Saturation field of competing exchange on a six-coordinated tetragonal net, J = (1, 1, −1)

Spins 1/2 sit on an infinite six-coordinated tetragonal net. Its 3D cell has eight sites (A1 to A8), and A5(1,0,0) is A5 shifted by (1,0,0) cells. Each cell's 24 bonds form three symmetry classes:
class 1, J₁ = 1: A1–A5(1,0,0), A1–A6(−1,2,0), A2–A3(1,0,0), A2–A4(0,−1,0), A3–A8(0,−1,0), A4–A8(1,0,−1), A5–A7(−1,2,−1), A6–A7(1,0,0) (making chains)
class 2, J₂ = 1: A1–A2, A1–A2(−1,0,0), A3–A6, A3–A6(0,1,0), A4–A5, A4–A5(0,−1,0), A7–A8, A7–A8(1,0,0) (making chains)
class 3, J₃ = −1: A1–A5, A1–A6(−1,1,0), A2–A3, A2–A4, A3–A8, A4–A8(0,0,−1), A5–A7(−1,1,−1), A6–A7 (making chains)
H = Σ J Sᵢ·Sⱼ − h Σ Sᶻᵢ counts each bond once, with ħ = 1. Bound h*, the least h at which the fully polarized state is a ground state.

Bounds are rounded outwards (lower ones down, upper ones up), and a tiny safety margin can shift even round values. Gaps and percentages come from the printed bounds.

Let p₁, p₂, p₃ average the singlet projector Π = 1/4 − S·S by class, and n average ν = 1/2 − Sᶻ. A cell's energy exceeds the polarized state's by −8p₁ − 8p₂ + 8p₃ + 8hn. Since 0 ≤ Πᵢⱼ ≤ νᵢ + νⱼ, and the antiferromagnetic couplings sum to 4 at A1, h* ≤ 4.

Give a magnon, or one flipped spin, the amplitudes u = 1, 0, 0, 0, 1, 1, 1, 0 on A1, A2, A3, A4, A5, A6, A7, A8, changing sign with each step along the first or second axis. A bond's Π is then (Δu)²/2, and by class Σ(Δu)² is 4 × 2² = 16, 8 × 1² = 8 and 0. So h* ≥ (16 + 8)/(2 × 4) = 3.

Each of these optimized states lies below the polarized one for h under its entry, by interval arithmetic.
state | h* ≥
one magnon, with Bloch phases (114°, 114°, 0°) per cell | 3.193
24 unentangled spins, repeated by (1,1,0) (1,−2,0) (0,0,1), with n = 0.06 | 2.982
one 16-site and one 8-site cluster, repeated by (1,1,0) (1,−2,0) (0,0,1), with n = 0.08 | 2.984
one 16-site and one 8-site cluster joined by four 4-site, two 3-site and one 2-site gate, repeated by (1,1,0) (1,−2,0) (0,0,1), with n = 0.09 | 2.986
A search for compact bound states of two, three or four magnons found none that beats one magnon.

Spread the coefficients of −8p₁ − 8p₂ + 8p₃ + 8hn over a cluster to make an operator W, perhaps with added terms whose weights cancel over equivalent places. If W ≥ 0, then summing its symmetry copies shows that no state lies below the polarized one, so h* ≤ h. Here are six of 50 clusters tried with tuned weights, each the best trade-off of bound and simplicity in its size range, except II, picked as a weaker contrast:
I, a square with two of its 16 neighbours: A1, A2, A3, A2(−1,0,0), A6(−1,1,0), A3(−1,0,0)
II, a square with two of its 16 neighbours: A1, A2, A4, A5, A3(1,0,0), A7(−1,2,−1)
III, a square with four of its 16 neighbours: A1, A2, A4, A5, A2(−1,0,0), A5(0,−1,0), A3, A7(−1,1,−1)
IV, a square with six of its 16 neighbours: A1, A2, A4, A5, A2(0,1,0), A5(1,0,0), A1(1,0,0), A4(0,1,0), A2(−1,0,0), A5(0,−1,0)
V, a square with eight of its 16 neighbours: A1, A2, A4, A5, A2(0,1,0), A5(1,0,0), A1(1,0,0), A4(0,1,0), A2(−1,0,0), A5(0,−1,0), A3, A7(−1,1,−1)
VI, a square with ten of its 16 neighbours: A1, A2, A4, A5, A2(0,1,0), A5(1,0,0), A1(1,0,0), A4(0,1,0), A2(−1,0,0), A5(0,−1,0), A3, A7(−1,1,−1), A1(−1,0,0), A4(0,−1,0)
The table has the best h at which a search by Newton's method certified each, to 0.001, with the number of free weights in brackets.
cluster | sites | equal weights | tuned weights | added pair terms | added three-site terms | gap relative to 3.193 | seconds
I | 6 | 5.821 | 3.237 (9) | 3.237 (17) | 3.237 (25) | 1.4% | 0.8
II | 6 | 4.355 | 4.001 (2) | none free | none free | 25% | 0.9
III | 8 | 4.495 | 3.237 (5) | 3.237 (11) | 3.237 (15) | 1.4% | 2
IV | 10 | 5.449 | 3.237 (7) | 3.210 (21) | 3.209 (29) | 0.50% | 6
V | 12 | 4.493 | 3.237 (10) | 3.204 (34) | not run | 0.34% | 5
VI | 14 | 4.043 | 3.237 (13) | 3.203 (47) | not run | 0.31% | 28

At h = 3.24, number the sites of I from 1 to 6 and share out these weights evenly:
Π, class 1, total −8: −8 over 3–4
Π, class 2, total −8: −4 over 1–2; −4 over 1–4; 0 over 5–6
Π, class 3, total 8: 0 over 1–5; 8 over 2–3; 0 over 4–6
ν, total 25.92: 5.794 over 1; 2.477 over 2; 7.161 over 3; 10.478 over 4; 0.005 over 5; 0.005 over 6
With 1 to 6 flipped spins, W's lowest levels are 0.0050, 0.010, 0.015, 0.62, 7.5, 26. Interval Cholesky factorization proves W ≥ 0.0049 outside the polarized state, where it vanishes, so h* ≤ 3.24. The table's 3.237 comes from a separate certificate at that h, with the weights tuned to seven decimals.

The best upper bound is the table's entry for VI with added pair terms, whose certificate isn't printed. So 3.193 ≤ h* ≤ 3.203. Cluster VI closes 99% of the distance from 4 to 3.193. No state tried beats the single magnon's 3.193, but the bounds leave room for one.